Bose–Bose mixture on the square tube at filling 1/2 + 1/2

Each site of the infinite square tube (four legs, joined by a ring of rungs at every step) holds any number of bosons a and b, with n = n_a + n_b. A site has 2 leg bonds and 2 rung bonds.
H = −Σ_leg K_ij − 2 Σ_rung K_ij + Σ u_i, with K_ij = a_i†a_j + ½b_i†b_j + h.c. and u = 20n_a(n_a − 1) + 20n_b(n_b − 1) + 20n_a n_b.
Bound e, the lowest energy per site at mean density ⟨n_a⟩ = 1/2 and ⟨n_b⟩ = 1/2.

Bounds and percentage ranges are rounded outwards (lower ends down, upper ends up). Gaps and other percentages come from the printed numbers.

Anderson's bound writes H as a sum of overlapping cluster Hamiltonians h, each at least its lowest level. A chemical potential handles the density: replacing u by v = u − 0.1n_a − 2.6n_b shifts e by −1.35. Each h conserves N = Σ n, so small N can be diagonalized (levels at or near the minimum are rounded down, to certified floors). For the tail of large N, h is bounded by a sum of one-site floors, since K_ij ≤ κ_i + κ_j with κ = n_a + ½n_b, and minimizing over the composition gives u ≥ 15n² − 20n. Of the coefficients of n_a and n_b, the lower is used for n.
A leg bond has h = −K₁₂ + (1/6)(v₁ + v₂). On |a, b⟩, |ab, 0⟩ (symmetrized) it is [−0.45, −3/2; −3/2, 173/60]. For N = 0…2 the lowest levels, with their (N_a, N_b), are 0, −1.017 (1, 0), −1.0257 (1, 1). For whole n the floor is 2.5n² − 4.35n ≥ 3n − 4.85 on each end, so h ≥ 3N − 9.7, which is at least −0.7 from N = 3 on.
A rung bond has 2 times the h of a leg bond.
So e ≥ 1.35 − 1.0257 − 2.0514 ≥ −1.728.

For the star of bonds around a site, let h be 0.73u − 6.89n_a − 7.18n_b at the centre, plus the mean of 0.06u + 0.01n_a − 0.1n_b − K over its 2 leg neighbours, plus the mean of 0.21u − 1.32n_a − 1.59n_b − 2K over its 2 rung neighbours. For N = 0…8 the lowest levels, with their (N_a, N_b), are 0, −7.274 (0, 1), −8.384 (1, 1), −9.088 (2, 1), −9.23 (2, 2), −9.2358 (2, 3), −8.789 (3, 3), −8.186 (3, 4), −7.181 (4, 4), and none is below −5.753 from there to N = 13. For whole n the floor is 10.95n² − 24.49n ≥ 3n − 16.54 on the centre, 0.45n² − 1.095n ≥ 3n − 9.225 on each of 2 tips and 1.575n² − 3.76n ≥ 3n − 7.22 on each of 2 tips, so h ≥ 3N − 49.43, which is at least −7.43 from N = 14 on. The stars add up to H with u replaced by u − 8.2n_a − 8.87n_b, so e ≥ 8.535 − 9.2358 ≥ −0.701.

Trial states bound e from above. The best Gutzwiller product of one-site states that was found has probabilities P(0), P(1), … ≈ 0.018, 0.965, 0.017, <0.001, … with |⟨a⟩| = 0.22 and |⟨b⟩| = 0.20. From its unrounded amplitudes, on-site energy 0.393 and hopping −0.406 give e ≤ −0.013. Products of clusters of 2 sites, holding 1/2 of the rung bonds, give −0.220. Matrix-product states of bond dimension 2, 4, 8 and 12 give −0.199, −0.399, −0.452 and −0.469.

In the table, a cluster's bonds first have equal weights within a class, each with its share of its ends. Then each u, n_a, n_b and bond gets its own weight. The chemical potential is optimized for every entry. Sectors up to the listed N are certified one by one, on symmetric states, which hold the lowest level by Perron–Frobenius. Gaps from the reweighted bounds to −0.469 are relative to T = 1.01, the size of the hopping energy in the matrix-product state.
clusters | sites | N ≤ | states in the largest sector | e ≥ (equal) | e ≥ (reweighted) | gap | seconds
bonds | 2, 2 | 18 | 50 | −1.727 | −1.727 | 125% | 2
pairs of adjacent bonds of one class | 3, 3 | 6 | 52 | −1.136 | −1.061 | 59% | 0.6
4-rings | 4, 4 | 8 | 313 | −0.945 | −0.925 | 45% | 1
stars | 5 | 14 | 29700 | −0.787 | −0.701 | 23% | 99

Once averaged over the lattice's symmetries, a state has the same ⟨n⟩, ⟨u⟩ and ⟨K⟩ throughout each class, and reweighting exploits that. The optimum of the equally weighted stars has these uncertified averages:
part | averages | its best share of the class's u or K
α: 1 site of degree 4 | ⟨n⟩ = 1.00, ⟨u⟩ = 1.13 | 0.73
β: 2 sites of degree 1 | ⟨n⟩ = 1.00, ⟨u⟩ = 0.34 | 0.06
γ: 2 sites of degree 1 | ⟨n⟩ = 1.00, ⟨u⟩ = 0.66 | 0.21
2 leg bonds α–β | ⟨K⟩ = 0.36 | 1.00
2 rung bonds α–γ | ⟨K⟩ = 0.63 | 1.00
After reweighting, ⟨u⟩ = 0.89 on sites, ⟨K⟩ = 0.44 on leg bonds and ⟨K⟩ = 0.58 on rung bonds. Leaving the weights of n or of u unoptimized gives −0.738 or −0.783. With all weights free, also making equivalent sites agree on every P(n) up to n = 4 gives −0.693. At the reweighted optimum (−0.701) the 5-site cluster has N = 5, and P(n) ≈ 0.041, 0.919, 0.040, <0.001, … on a site of degree 4, against 0.023, 0.955, 0.022, <0.001, … in the matrix-product state. Thus −0.693 ≤ e ≤ −0.469, and the Gutzwiller bound is too high by 45% to 68% of T.

With the hopping scaled by s, using reweighted 4-rings:
s | e ≥ | Gutzwiller e ≤
1/4 | −0.056 | 0.000
1/2 | −0.225 | 0.000
3/4 | −0.513 | 0.000
5/4 | −1.456 | −0.262
3/2 | −2.092 | −0.717
2 | −3.602 | −1.968
As e is concave in s, the true hopping energy at s = 1 is at least (−3.602 + 0.469)/1 = −3.133 and at most (−0.469 + 0.056)/0.75 < −0.550.